Weighted clusters for the SU(3) Heisenberg model on a six-coordinated cubic net, J = (1, 0.5)

SU(3) spins, each with three colours, sit on an infinite six-coordinated cubic net. Its 3D cell has six sites (A1 to A6), and A6(−1,0,−1) is A6 shifted by (−1,0,−1) cells. Each cell's 18 bonds form two symmetry classes:
class 1, J₁ = 1: A1–A6, A1–A6(−1,0,−1), A2–A5, A2–A5(0,−1,−1), A3–A4, A3–A4(−1,−1,0) (making chains)
class 2, J₂ = 0.5: A1–A2, A1–A3, A1–A4, A1–A5(0,0,−1), A2–A3, A2–A4(0,−1,0), A2–A6, A3–A5, A3–A6(−1,0,0), A4–A5(0,0,−1), A4–A6(0,1,0), A5–A6(−1,0,0) (making a connected net)
H = Σ J Pᵢⱼ counts each bond once. Pᵢⱼ swaps two sites' colours. Bound the ground-state energy per site, e.

Bounds are rounded outwards (lower ones down, upper ones up), and a tiny safety margin can shift even round values. Unless stated otherwise, gaps and percentages come from the printed numbers.

Let p₁, p₂ be the means of ⟨P⟩ over each class. Then e = p₁ + p₂. The contents of Young diagrams with at most three rows show 2p₁ + 2p₂ ≥ −2 on a four-arm star (A1, A2, A3, A6, A6(−1,0,−1)). Multiplying by 0.5 gives e ≥ −1.0000.

Any state bounds e from above. These repeat a unit along the given cell vectors, perhaps with commuting or disjoint gates on top, so that interval arithmetic can evaluate them on the infinite lattice.
optimized unit | repeated by | e ≤
24 unentangled spins | (1,2,2) (1,2,0) (1,0,0) | 0.0800
three 6-site clusters | (1,1,2) (1,0,0) (0,1,−1) | −0.3036
three 6-site clusters joined by five 3-site gates | (1,1,2) (1,0,0) (0,1,−1) | −0.3617

For Anderson's cluster bound, spread one cell's total couplings, 6 for p₁ and 6 for p₂, over the matching terms in a cluster, to make an operator W. Averaged over its symmetry copies, ⟨W⟩ = 6e in the ground state, so e ≥ λ/6 for its lowest eigenvalue λ. The weights can be tuned, and other terms added with weights that cancel over equivalent places, since neither changes that average. These are five of 38 clusters tried with tuned weights, each the best trade-off of bound and simplicity in its size range, except IV, picked as a weaker contrast:
I, A1 with four of its six neighbours: A1, A3, A4, A6, A6(−1,0,−1)
II, A1 with its six neighbours: A1, A3, A4, A2, A5(0,0,−1), A6, A6(−1,0,−1)
III, a triangle with six of its ten neighbours: A1, A2, A6, A3, A4(0,−1,0), A4, A3(1,0,0), A1(1,0,1), A6(−1,0,−1)
IV, a class-2 triangle with six of its nine neighbours: A1, A2, A3, A4, A5, A6, A4(0,−1,0), A5(0,0,−1), A6(−1,0,0)
V, a triangle with eight of its ten neighbours: A1, A2, A6, A3, A4(0,−1,0), A4, A3(1,0,0), A5(1,0,0), A5(0,0,−1), A1(1,0,1), A6(−1,0,−1)

The table has certified lower bounds on e, with the number of free weights in brackets. The gap is from a row's best bound to the best trial state's energy, relative to 1.0284, that state's depth below the infinite-temperature energy 2/3.
cluster | sites | bonds by class | equal weights | tuned weights | added pair terms | added three-site terms | gap | seconds
I | 5 | 3+2 | −1.2706 | −1.0001 (1) | none free | none free | 62% | 0.1
II | 7 | 3+8 | −0.9857 | −0.8066 (4) | −0.7981 (5) | −0.7942 (8) | 42% | 0.5
III | 9 | 5+8 | −0.9018 | −0.7891 (5) | −0.7681 (8) | −0.7421 (15) | 37% | 1
IV | 9 | 3+12 | −1.0573 | −0.9826 (3) | −0.9809 (4) | −0.9687 (8) | 59% | 1
V | 11 | 5+14 | −0.9931 | −0.7181 (8) | −0.7048 (14) | not run | 33% | 21
On V, tuned weights close 44% of the gap from −0.9931 and added pair terms 2.1%. The 7 sites of II beat the 9 of IV by 0.1745.

Number the sites of V from 1 to 11. Each row's terms share its weight evenly.
for | terms | equal weight | mean in a ground state of that W | tuned weight
p₁ | 1–3 | 1.2 | −0.194 | 2.72
p₁ | 1–11, 3–10 | 2.4 | −0.892 | 3.065
p₁ | 4–6, 5–7 | 2.4 | −0.954 | 0.215
p₂ | 1–2, 2–3 | 6/7 | 0.136 | 1.537
p₂ | 1–4, 3–5 | 6/7 | 0.229 | 1.364
p₂ | 1–6, 3–7 | 6/7 | 0.375 | 1.595
p₂ | 1–9, 3–8 | 6/7 | −0.784 | 1.267
p₂ | 2–4, 2–5 | 6/7 | −0.537 | 0.211
p₂ | 6–9, 7–8 | 6/7 | 0.004 | 0.072
p₂ | 8–10, 9–11 | 6/7 | −0.934 | −0.046
Equal weights let p₂ be −0.934 on 8–10 but 0.375 on the equivalent 1–6. Tuning gives these two terms the weights −0.023 and 0.80, and both means become −0.148 in a mixture of the tuned W's lowest states. For the Young diagrams [4,4,3], [5,3,3], [7,2,2], [6,3,2], [5,4,2], W's lowest levels are −4.3082, −4.3081, −4.3080, −4.2594, −4.1645, and no other sector goes below the least of them. With these rounded weights, interval Cholesky factorization proves W ≥ −4.3083, so e ≥ −0.7181.

That optimum still tells apart operators that the lattice makes equivalent. Added terms equalize the sets (a), (b) and (c) in turn, each the best of up to four tried, using five of the six further free weights.
set | added terms | mean just before its turn | weight
(a) | P on 1–5, 3–4 | 0.733 | −0.163
(a) | P on 2–6, 2–7 | 0.825 | 0.284
(a) | P on 4–9, 5–8 | 0.896 | 0.188
(a) | P on 6–11, 7–10 | 0.663 | −0.309
(b) | P on 2–8, 2–9 | 0.339 | 0.076
(b) | P on 4–5 | −0.291 | −0.076
(c) | P on 1–7, 3–6 | 0.307 | 0.208
(c) | P on 4–11, 5–10 | 0.107 | −0.208
The ten earlier weights are now 2.601, 3.101, 0.298, 1.503, 1.404, 1.571, 1.244, 0.195, 0.17, −0.087. With this rounding, W ≥ −4.2297, so e ≥ −0.7050, a gain of 0.0131. With unrounded weights, the three steps bring 32%, 42% and 26% of the gain. The table's −0.7048 comes from a separate certificate, with all 14 free weights tuned to seven decimals.

The best lower bound is the table's entry for V with added pair terms, whose certificate isn't printed. So −0.7048 ≤ e ≤ −0.3617, which is 0.4417 to 0.7848 below the unentangled state's 0.0800.
uncertified mean | optimum of cluster V | best trial state | difference × coefficient in e
p₁ | −0.5449 | −0.6385 | −0.0936
p₂ | −0.1598 | 0.2767 | 0.4365
The last column adds up to 0.3429, which differs from cluster V's gap of 0.3431 owing to rounding.

Retuning cluster III, without added terms, at other values of J₂ gives these bounds, beside its uncertified means:
J₂ | e ≥ | p₁ | p₂
−0.1 | −0.8779 | −0.80 | 0.40
0.1 | −0.7459 | −0.79 | 0.22
0.3 | −0.7142 | −0.68 | −0.06
0.7 | −0.9310 | −0.37 | −0.40
0.9 | −1.0991 | −0.31 | −0.44
1.3 | −1.4616 | −0.26 | −0.46
Used as a trial state at another J₂, the original ground state has energy e + (2p₂)(J₂ − 0.5), which can't be below that row's bound. Since e ≤ −0.3617, J₂ = 1.3 gives p₂ ≥ (−1.4616 + 0.3617)/1.6 ≥ −0.688 and J₂ = −0.1 gives p₂ ≤ (−0.8779 + 0.3617)/(−1.2) ≤ 0.431.